Bounds on the spin states of a ligand-bridged chain of four spin-1/2 ions

The cluster has seven orbitals and 10 electrons, with model parameters in eV:
- ions A, B, C and D: orbital d₁ at ε = 0; U = 3
- ligands L, M and P: orbital p at ε = 0; no interaction
Each atom has Σ εᵢnᵢ + U Σ nᵢ↑nᵢ↓. The hopping −t Σσ (c†ᵢσ cⱼσ + h.c.) has t = 0.8 for A(d₁)–L(p), B(d₁)–L(p), B(d₁)–M(p), C(d₁)–M(p), C(d₁)–P(p) and D(d₁)–P(p).

E(S) is this finite model's lowest energy with total spin S. Which spin is lowest, and how much of the Hilbert space does a proof need?

Bounds are rounded outwards (lower ones down, upper ones up, after a tiny safety margin that can shift even round values). Differences and percentages come from the printed numbers.

Write n(s) for an atom with n electrons and spin s. The atomic multiplets used below are
- A, B, C and D: 0(0) at 0; 1(1/2) at 0; 2(0) at 3
- L, M and P: 0 for any filling

Sort the states of spin S into classes by the multiplet on each atom, merging classes that differ by a symmetry of the bond pattern. If a state's parts have lengths xₖ, then ⟨H⟩ ≥ Σ fₖxₖ² − 2Σ τₖₗxₖxₗ, where fₖ is class k's atomic energy and τₖₗ, for l < k, is the norm of the hopping between two classes. So this comparison matrix's lowest eigenvalue bounds E(S) from below. The matrix has 85 classes for S = 0, 73 classes for S = 1 and 19 classes for S = 2, of which the table lists the main ones.

class | A L B M C P D | f | τ to earlier rows, S = 0 | τ to earlier rows, S = 1 | τ to earlier rows, S = 2 | x² at the bound, S = 0 | true weight
1 | 1(1/2) 2(0) 1(1/2) 2(0) 1(1/2) 2(0) 1(1/2) | 0 | – | – | – | 0.597 | 0.623
2 | 1(1/2) 2(0) 1(1/2) 2(0) 2(0) 1(1/2) 1(1/2) | 3 | 1.13 to 1 | 1.13 to 1 | 1.13 to 1 | 0.089 | 0.093
3 | 1(1/2) 2(0) 1(1/2) 2(0) 2(0) 2(0) 0(0) | 3 | 1.13 to 2 | 1.13 to 2 | no such state | 0.009 | 0.009
4 | 1(1/2) 2(0) 2(0) 1(1/2) 1(1/2) 2(0) 1(1/2) | 3 | 1.13 to 1 | 1.13 to 1 | 1.13 to 1 | 0.091 | 0.078
5 | 1(1/2) 2(0) 2(0) 2(0) 0(0) 2(0) 1(1/2) | 3 | 1.13 to 4 | 1.13 to 4 | no such state | 0.011 | 0.005
6 | 2(0) 1(1/2) 1(1/2) 2(0) 1(1/2) 2(0) 1(1/2) | 3 | 1.13 to 1 | 1.13 to 1 | 1.13 to 1 | 0.107 | 0.109
7 | 2(0) 2(0) 0(0) 2(0) 1(1/2) 2(0) 1(1/2) | 3 | 1.13 to 6 | 1.13 to 6 | no such state | 0.015 | 0.014
8 | 2(0) 2(0) 1(1/2) 1(1/2) 1(1/2) 2(0) 1(1/2) | 3 | 1.13 to 7 | 1.13 to 7 | – | 0.005 | 0.004
9 | 1(1/2) 2(0) 2(0) 0(0) 2(0) 2(0) 1(1/2) | 6 | 1.60 to 4 | 1.60 to 4 | no such state | 0.005 | 0.003
10 | 1(1/2) 2(0) 2(0) 1(1/2) 2(0) 1(1/2) 1(1/2) | 6 | 0.800 to 2, 0.800 to 4 | 0.800 to 2, 0.800 to 4 | 0.800 to 2, 0.800 to 4 | 0.007 | 0.006
11 | 2(0) 0(0) 2(0) 2(0) 1(1/2) 2(0) 1(1/2) | 6 | 1.13 to 2, 1.13 to 6 | 1.13 to 2, 1.13 to 6 | no such state | 0.011 | 0.011
12 | 2(0) 1(1/2) 1(1/2) 1(1/2) 2(0) 2(0) 1(1/2) | 6 | 0.800 to 4, 0.800 to 6 | 0.800 to 4, 0.800 to 6 | 0.800 to 4, 0.800 to 6 | 0.008 | 0.007
13 | 2(0) 1(1/2) 1(1/2) 2(0) 2(0) 1(1/2) 1(1/2) | 6 | 0.800 to 2, 0.800 to 6 | 0.800 to 2, 0.800 to 6 | 0.800 to 2, 0.800 to 6 | 0.008 | 0.008
14 | 2(0) 1(1/2) 2(0) 1(1/2) 1(1/2) 2(0) 1(1/2) | 6 | 0.800 to 4, 0.800 to 6, 0.800 to 8 | 0.800 to 4, 0.800 to 6, 0.800 to 8 | 0.800 to 4, 0.800 to 6, 0.800 to 8 | 0.008 | 0.007
the rest | … | … | … | … | … | 0.029 | 0.023

With their entries unrounded, the whole matrices' lowest eigenvalues are at least −1.359, −1.349 and −1.105. Next, keep all states below a cut in f. Alone they give an upper bound. Keeping their coupling to the rest, whose own block is replaced by floors from its comparison matrix, gives a lower bound. For S = 0 the cuts keep 2, 38 and 190 of 196 states. The last row is a verified diagonalization, and the others took 1.3 s in all.

method | E(0) | E(1) | E(2)
classes by charge alone | ≥ −1.359 | ≥ −1.349 | ≥ −1.105
classes by multiplet | ≥ −1.359 | ≥ −1.349 | ≥ −1.105
cut at 1 eV | [−1.359, 0.001] | [−1.349, 0.001] | [−1.105, 0.001]
cut at 6 eV | [−1.359, −1.022] | [−1.349, −1.008] | [−1.105, −0.967]
cut at 10 eV | [−1.309, −1.307] | [−1.249, −1.248] | [−1.105, −1.104]
all states | [−1.3090, −1.3089] | [−1.2489, −1.2488] | [−1.1050, −1.1049]

For S = 0 the multiplet bound misses the last row's upper end by 0.0501 eV, or 3.8% of |E(0)|, which measures the gain from hopping. Making the true state's couplings between classes all negative changes nothing, so the slack comes from its parts not attaining the norms and floors. The ground state is a singlet, and the triplet is 60.0 to 60.2 meV higher. Given its upper bound, the rows down to the cut at 10 eV already exclude the other spins shown.

With every hopping scaled, the bound by multiplet and a numerical eigenvector give these brackets.

factor | E(0) | E(1) | E(2) | width/|E(0)|
0.25 | [−0.08047, −0.08017] | [−0.08047, −0.07986] | [−0.07908, −0.07907] | 0.37%
0.5 | [−0.3269, −0.3225] | [−0.3267, −0.3179] | [−0.30626, −0.30625] | 1.4%
1.5 | [−3.085, −2.925] | [−3.015, −2.708] | [−2.20083, −2.20082] | 5.5%
2 | [−5.272, −4.984] | [−5.083, −4.530] | [−3.46635, −3.46634] | 5.8%